A rational local energy for a cosh-type well in two-dimensional hyperbolic space

(a) A particle in two-dimensional hyperbolic space of curvature −1 has H = −∇² + V with V = (1/2) cosh⁴r − 12 sech²r − 2 sech⁴r (ħ²/2m = 1), where r is the distance from a fixed point. E₀ is its lowest energy. Bound E₀ by Barta's inequality, with a polynomial factor in the positive function, and by a trial state.
(b) As in (a), with V = cosh⁴r − 12 sech²r − 2 sech⁴r.

Bounds are rounded outwards (lower ones down, upper ones up). Gaps and percentages come from the rounded numbers as printed.

(a) The ground state has no node, so work among radial states. Here ∇²ψ = ψ″ + ψ′ coth r, with weight sinh r. Put y = sech²r ∈ (0, 1], so that y′ = −2y tanh r, tanh²r = 1 − y and V = 1/(2y²) − 12y − 2y².

If ψ > 0 and U = Hψ/ψ, the energy of any gψ is ∫ψ²(g′² + Ug²) with the same weight, so E₀ ≥ inf U.

Take ψ = φ = (sech r)^(11/3). Then
  ψ′/φ = −(11/3) tanh r
  ∇²ψ/φ = 88/9 − 154y/9
  U = 1/(2y²) − 88/9 + 46y/9 − 2y²
  y²(U + 31/5) = 1/2 − 161y²/45 + 46y³/9 − 2y⁴ = (y − 3/4)²[y(19/9 − 2y) + 29/72] + (14/45)(y − 15/16)² ≥ 0
so E₀ ≥ −31/5 = −6.2.

Take ψ = (1 − y/8)φ with φ = sech⁴r. Then
  ψ′/φ = (3y/4 − 4) tanh r
  ∇²ψ/φ = 12 − 95y/4 + 21y²/4
  U = (1/(2y²) − 1/(16y) − 12 + 47y/4 − 23y²/4 + y³/4)/(1 − y/8)
  y²(8 − y)(U + 37/6) = 4 − y/2 − 140y²/3 + 527y³/6 − 46y⁴ + 2y⁵ = (y − 3/5)²[(1 − y)[y(208/5 − 2y) + 1021/150] + 2981/750] + (371/3125 − 11y/125) ≥ 0
so E₀ ≥ −37/6 > −6.167.

Take ψ = (1 − 19y/30 + y²/5)φ with φ = (sech r)^(23/5). Then
  ψ′/φ = (−23/5 + 209y/50 − 43y²/25) tanh r
  ∇²ψ/φ = 414/25 − 6146y/125 + 1121y²/25 − 2064y³/125
  U = (1/(2y²) − 19/(60y) − 823/50 + 4646y/125 − 981y²/25 + 5767y³/375 − 2y⁴/5)/(1 − 19y/30 + y²/5)
  y²(30 − 19y + 6y²)(U + 97/16) = 15 − 19y/2 − 12477y²/40 + 399941y³/400 − 45633y⁴/40 + 11534y⁵/25 − 12y⁶ = (y − 1/2)²[y(y − 7/8)²(10709/25 − 12y) + (28141/400)(y − 11/12)² + 7091/57600 + 307y/4800] + (609/3200 − 37y/1600) ≥ 0
so E₀ ≥ −97/16 > −6.063.

Upper bound. The mean energy of any trial state is at least E₀. The state ψ = (sech r)^a has ⟨yⁿ⁺¹⟩/⟨yⁿ⟩ = (2a + 2n − 1)/(2a + 2n + 1), and kinetic energy 2a²/(2a + 1). So ⟨H⟩ = 2a²/(2a + 1) + (2a − 1)/(2(2a − 5)) − 12(2a − 1)/(2a + 1) − 2(2a − 1)/(2a + 3), which has a minimum near a = 4.24, and a = 4 gives E₀ ≤ 32/9 + 7/6 − 28/3 − 14/11 = −1165/198 < −5.883.

So −6.063 ≤ E₀ ≤ −5.883, a gap of 2.4% of the zero-point energy (7.54). Numerically (uncertified) E₀ ≈ −5.9580. On the same scale the lower bounds −6.200, −6.167 and −6.063 miss it by 3.2%, 2.8% and 1.4%, and the upper by 0.99%.

(b) Put y = sech²r ∈ (0, 1], so that y′ = −2y tanh r, tanh²r = 1 − y and V = 1/y² − 12y − 2y².

Take ψ = φ = sech⁴r. Then
  ψ′/φ = −4 tanh r
  ∇²ψ/φ = 12 − 20y
  U = 1/y² − 12 + 8y − 2y²
  y²(U + 43/8) = 1 − 53y²/8 + 8y³ − 2y⁴ = y(y − 3/4)²(5 − 2y) + 2(y − 45/64)² + 23/2048 ≥ 0
so E₀ ≥ −43/8 = −5.375.

Take ψ = (1 − y/6)φ with φ = (sech r)^(13/3). Then
  ψ′/φ = (19y/18 − 13/3) tanh r
  ∇²ψ/φ = 130/9 − 776y/27 + 209y²/27
  U = (1/y² − 1/(6y) − 130/9 + 452y/27 − 209y²/27 + y³/3)/(1 − y/6)
  y²(6 − y)(U + 21/4) = 6 − y − 331y²/6 + 3427y³/36 − 418y⁴/9 + 2y⁵ = (y − 2/3)²[(1 − y)[y(376/9 − 2y) + 631/108] + 6799/1296] + (1445/1296)(y − 50/51)² ≥ 0
so E₀ ≥ −21/4 = −5.25.

Upper bound. The state ψ = (sech r)^a has ⟨yⁿ⁺¹⟩/⟨yⁿ⟩ = (2a + 2n − 1)/(2a + 2n + 1), and kinetic energy 2a²/(2a + 1). So ⟨H⟩ = 2a²/(2a + 1) + (2a − 1)/(2a − 5) − 12(2a − 1)/(2a + 1) − 2(2a − 1)/(2a + 3), which has a minimum near a = 4.65, and a = 5 gives E₀ ≤ 50/11 + 9/5 − 108/11 − 18/13 = −3473/715 < −4.857.

A more flexible state does better. Take ψ = (1 − y/2)φ with φ = (sech r)^(11/2), so that ψ′/φ = (15y/4 − 11/2) tanh r. Averaging over the normalized φ², ⟨yⁿ⁺¹⟩/⟨yⁿ⟩ = (n + 5)/(n + 6), so ⟨1/y²⟩ = 5/3, ⟨1/y⟩ = 5/4, ⟨y⟩ = 5/6, ⟨y²⟩ = 5/7, ⟨y³⟩ = 5/8 and ⟨y⁴⟩ = 5/9. Then
  norm = ⟨1 − y + y²/4⟩ = 1 − 5/6 + 5/28 = 29/84
  kinetic = ⟨121/4 − 143y/2 + 885y²/16 − 225y³/16⟩ = 121/4 − 715/12 + 4425/112 − 1125/128 = 3727/2688
  potential = ⟨1/y² − 1/y + 1/4 − 12y + 10y² − y³ − y⁴/2⟩ = 5/3 − 5/4 + 1/4 − 10 + 50/7 − 5/8 − 5/18 = −1559/504
and E₀ ≤ (3727/2688 − 1559/504)/(29/84) = −13763/2784 < −4.943.

So −5.250 ≤ E₀ ≤ −4.943, a gap of 3.8% of the zero-point energy (8.04). Numerically (uncertified) E₀ ≈ −4.9638. On the same scale the lower bounds −5.375 and −5.250 miss it by 5.1% and 3.6%, and the upper bounds −4.857 and −4.943 by 1.3% and 0.26%.